The vorticity at which a superconducting disc nucleates in a non-uniform field

The linearized Ginzburg–Landau operator H = (−i∇ − A)² − 6r² acts on the continuum disc r < 1, with ∂ψ/∂r = 0 at r = 1. The field is B = 8 − 16r², so A_φ = 4r − 4r³. Which angular factor e^(imφ) has the lowest level E, and what is E?

Bounds are rounded outwards (lower ones down, upper ones up). Gaps come from the printed numbers.

The enclosed flux is Φ = 4r² − 4r⁴ quanta, and sector m has the potential (m − Φ)²/r² − 6r². Since 0 ≤ Φ ≤ 1, any m < 0 or m > 1 has a higher potential everywhere than the nearer of those two, and can't be lowest. Put x = r² and write the radial function as r^|m| f(x). For f > 0 obeying the boundary conditions, a sector's lowest level lies within the range of Hf/f (Barta). When its numerator and denominator are expanded in x^j(1 − x)^(n − j), with n the larger degree, Hf/f is a weighted mean of the ratios of their coefficients. Numerical solutions suggest separating the sectors at −2.02.

m = 1: Hf = −4x f″ − 8f′ − (8 − 18x + 32x² − 16x³)f, with f′(1) = −½f(1).
  f = 26 − 19x + 24x² − 26x³ + 15x⁴ − 5x⁵ + x⁶, f′ = −19 + 48x − 78x² + 60x³ − 25x⁴ + 6x⁵,
  Hf/f = (−56 + 44x − 118x² + 464x³ − 1060x⁴ + 1358x⁵ − 994x⁶ + 418x⁷ − 112x⁸ + 16x⁹)/(26 − 19x + 24x² − 26x³ + 15x⁴ − 5x⁵ + x⁶).
The ratios are −56/26 ≈ −2.15, −460/215 ≈ −2.14, −1782/808 ≈ −2.21, −3834/1794 ≈ −2.14, −5346/2575 ≈ −2.08, −5088/2466 ≈ −2.06, −3252/1571 ≈ −2.07, −1318/641 ≈ −2.06, −320/152 ≈ −2.11, −40/16 ≈ −2.50, all below −2.02.

m = 0: Hf = −4x f″ − 4f′ + (10x − 32x² + 16x³)f, with f′(1) = 0.
  f = 12 + 6x + 7x² − 6x³ − 3x⁴ + 2x⁵, f′ = 6 + 14x − 18x² − 12x³ + 10x⁴,
  Hf/f = (−24 + 8x − 108x² + 262x³ − 388x⁴ + 274x⁵ + 20x⁶ − 112x⁷ + 32x⁸)/(12 + 6x + 7x² − 6x³ − 3x⁴ + 2x⁵).
The ratios are −24/12 ≈ −2.00, −184/102 ≈ −1.80, −724/385 ≈ −1.88, −1562/834 ≈ −1.87, −2098/1122 ≈ −1.87, −1882/952 ≈ −1.98, −990/495 ≈ −2.00, −276/144 ≈ −1.92, −36/18 ≈ −2.00, all above −2.02.

So the ground state has m = 1. Polynomials fitted to flatten Hf/f about the numerical energies, checked exactly, for it and for m = 0, which lies about 0.222 higher:
degree | E ≥ | E ≤ | m = 0 level ≥ | ≤ | E's gap/splitting | seconds
3 | −3.0 | −1.4 | −2.36 | −1.36 | 7.2 | 0.009
4 | −2.26 | −2.06 | −2.02 | −1.82 | 0.90 | 0.01
6 | −2.1587 | −2.1496 | −1.9364 | −1.9272 | 0.041 | 0.01
8 | −2.15418 | −2.15401 | −1.93185 | −1.93171 | 7.7e-4 | 0.03
11 | −2.15409486 | −2.15409438 | −1.931778091 | −1.931778039 | 2.2e-6 | 0.04

The candidate sectors' lowest levels are about −1.932 (m = 0) and −2.154 (m = 1).

The lowest sector as B is scaled:
factor | m | lower | upper
0.3 | 0 | −3.0637 | −3.0636
0.55 | 0 | −2.7970 | −2.7969
0.85 | 0 | −2.2741 | −2.2740
1 | 1 | −2.1541 | −2.1540
1.1 | 1 | −2.2057 | −2.2056
So E is lower at factor 1.1 than at 1, although the field is stronger.